Both bounds from the moments of r₁₂: masses 5 and 1 with the repulsion e^(−r)/(2r)

In the 3D continuum, two particles around a fixed centre have, in scaled units,
H = p₁²/10 + p₂²/2 − 1/r₁ − 1/r₂ + V, with V = e^(−r₁₂)/(2r₁₂).
Bound the lowest energy E.

Final and intermediate bounds are rounded outwards (lower ones down, upper ones up), with their terms rounded in the safe direction and Δ down. Gaps come from the printed bounds.

1. The bare state. Without V the ground state is φ = exp(−5r₁ − r₂), at −3, and the next level is 3/8 higher. That alone gives E ≥ −3. Convolving the two clouds gives u = r₁₂ the density −(625u/1728 − 625u²/144)e^(−2u) + (625u/1728 + 125u²/144)e^(−10u), so
⟨u⟩ = 3323/2160, ⟨u²⟩ = 3.12, ⟨u³⟩ = 28321/3600, ⟨u⁴⟩ = 23.736;
⟨ue^(u)⟩ = 55375/2187, ⟨u²e^(u)⟩ ≈ 101.9972, ⟨u³e^(u)⟩ ≈ 512.1531, ⟨u⁴e^(u)⟩ ≈ 3081.597, ⟨u⁵e^(u)⟩ ≈ 21614.58;
⟨e^(−u)/u⟩ = 875/2178, ⟨e^(−u)⟩ ≈ 0.2856078, ⟨ue^(−u)⟩ ≈ 0.2956094, ⟨u²e^(−u)⟩ ≈ 0.4021552, ⟨u³e^(−u)⟩ ≈ 0.6788393.

2. Lower bounds. For any f(u), write ⟨f⟩φ as fφ plus a part orthogonal to φ. A state's overlap with the first is limited by its ⟨V⟩, and with the second by its excitation energy, through Cauchy–Schwarz. So E ≥ −3 + Δ whenever 0 < Δ < 3/8 and ⟨f⟩²/Δ ≥ ⟨f²/V⟩ + Var f/(3/8 − Δ).
f = 1 is Bazley's choice: ⟨1/V⟩ ≤ 50.641 allows Δ = 0.0197, so E ≥ −2.9803.
f = 1 − 0.18u: f² = 1 − 0.36u + 0.0324u², ⟨f⟩ ≥ 0.72308, ⟨f²/V⟩ ≤ 10.390 and Var f ≤ 0.02441. As 0.72308²/0.0499 ≥ 10.390 + 0.02441/(3/8 − 0.0499), E ≥ −2.9501.
f = 1 − 0.34u + 0.025u²: f² = 1 − 0.68u + 0.1656u² − 0.017u³ + 0.000625u⁴, ⟨f⟩ ≥ 0.55493, ⟨f²/V⟩ ≤ 3.7930 and Var f ≤ 0.04369. As 0.55493²/0.0781 ≥ 3.7930 + 0.04369/(3/8 − 0.0781), E ≥ −2.9219.

3. Upper bounds. The trial state g(u)φ lies ⟨0.6g′² + Vg²⟩/⟨g²⟩ above −3.
g = 1: E ≤ −3 + 0.20088 ≤ −2.7991.
g = 1 + 0.4u: g² = 1 + 0.8u + 0.16u² and g′² = 0.16, so E ≤ −3 + (0.096 + 0.33877)/2.7299 ≤ −2.8407.
A quadratic term would gain less than 0.0004 (uncertified).

Result: −2.9219 ≤ E ≤ −2.8407. Relative to the trial energy's rise above step 1, 0.1593, the gaps are 87.6% (constant f), 68.7% (linear f) and 51.0% (quadratic f).

Second case. Two particles around a fixed centre have, in scaled units,
H = p₁²/10 + p₂²/2 − 1/r₁ − 1/r₂ + V, with V = e^(−r₁₂)/(3r₁₂).

1. The bare state. As in the last case.

2. Lower bounds. Now E ≥ −3 + Δ whenever 0 < Δ < 3/8 and ⟨f⟩²/Δ ≥ ⟨f²/V⟩ + Var f/(3/8 − Δ).
f = 1 is Bazley's choice: ⟨1/V⟩ ≤ 75.961 allows Δ = 0.01316, so E ≥ −2.98684.
f = 1 − 0.18u: f² = 1 − 0.36u + 0.0324u², ⟨f⟩ ≥ 0.72308, ⟨f²/V⟩ ≤ 15.585 and Var f ≤ 0.02441. As 0.72308²/0.03339 ≥ 15.585 + 0.02441/(3/8 − 0.03339), E ≥ −2.96661.
f = 1 − 0.34u + 0.025u²: f² = 1 − 0.68u + 0.1656u² − 0.017u³ + 0.000625u⁴, ⟨f⟩ ≥ 0.55493, ⟨f²/V⟩ ≤ 5.6895 and Var f ≤ 0.04369. As 0.55493²/0.05286 ≥ 5.6895 + 0.04369/(3/8 − 0.05286), E ≥ −2.94714.

3. Upper bounds. The trial state g(u)φ lies ⟨0.6g′² + Vg²⟩/⟨g²⟩ above −3.
g = 1: E ≤ −3 + 0.13392 = −2.86608.
g = 1 + 0.24u: g² = 1 + 0.48u + 0.0576u² and g′² = 0.0576, so E ≤ −3 + (0.03456 + 0.18529)/1.9181 ≤ −2.88538.
A quadratic term would gain less than 0.0003 (uncertified).

Result: −2.94714 ≤ E ≤ −2.88538. Relative to the trial energy's rise above step 1, 0.11462, the gaps are 88.5% (constant f), 70.9% (linear f) and 53.9% (quadratic f).

Third case. Two particles around a fixed centre have, in scaled units,
H = p₁²/10 + p₂²/2 − 1/r₁ − 1/r₂ + V, with V = e^(−r₁₂)/(4r₁₂).

1. The bare state. Without V the ground state is φ = exp(−5r₁ − r₂), at −3, and the next level is 3/8 higher. That alone gives E ≥ −3. Convolving the two clouds gives u = r₁₂ the density −(625u/1728 − 625u²/144)e^(−2u) + (625u/1728 + 125u²/144)e^(−10u), so
⟨u⟩ = 3323/2160, ⟨u²⟩ = 3.12, ⟨u³⟩ = 28321/3600, ⟨u⁴⟩ = 23.736;
⟨ue^(u)⟩ = 55375/2187, ⟨u²e^(u)⟩ ≈ 101.99721, ⟨u³e^(u)⟩ ≈ 512.15312, ⟨u⁴e^(u)⟩ ≈ 3081.5974, ⟨u⁵e^(u)⟩ ≈ 21614.583;
⟨e^(−u)/u⟩ = 875/2178, ⟨e^(−u)⟩ ≈ 0.28560784, ⟨ue^(−u)⟩ ≈ 0.29560944, ⟨u²e^(−u)⟩ ≈ 0.40215515, ⟨u³e^(−u)⟩ ≈ 0.67883926.

2. Lower bounds. Now E ≥ −3 + Δ whenever 0 < Δ < 3/8 and ⟨f⟩²/Δ ≥ ⟨f²/V⟩ + Var f/(3/8 − Δ).
f = 1 is Bazley's choice: ⟨1/V⟩ ≤ 101.29 allows Δ = 0.00987, so E ≥ −2.99013.
f = 1 − 0.18u: f² = 1 − 0.36u + 0.0324u², ⟨f⟩ ≥ 0.72308, ⟨f²/V⟩ ≤ 20.780 and Var f ≤ 0.02441. As 0.72308²/0.02507 ≥ 20.780 + 0.02441/(3/8 − 0.02507), E ≥ −2.97493.
f = 1 − 0.35u + 0.027u²: f² = 1 − 0.7u + 0.1765u² − 0.0189u³ + 0.000729u⁴, ⟨f⟩ ≥ 0.54579, ⟨f²/V⟩ ≤ 7.3276 and Var f ≤ 0.04452. As 0.54579²/0.03992 ≥ 7.3276 + 0.04452/(3/8 − 0.03992), E ≥ −2.96008.

3. Upper bounds. The trial state g(u)φ lies ⟨0.6g′² + Vg²⟩/⟨g²⟩ above −3.
g = 1: E ≤ −3 + 0.10044 = −2.89956.
g = 1 + 0.17u: g² = 1 + 0.34u + 0.0289u² and g′² = 0.0289, so E ≤ −3 + (0.01734 + 0.12685)/1.6132 ≤ −2.91061.
A quadratic term would gain less than 0.0002 (uncertified).

Result: −2.96008 ≤ E ≤ −2.91061. Relative to the trial energy's rise above step 1, 0.08939, the gaps are 89.0% (constant f), 72.0% (linear f) and 55.3% (quadratic f).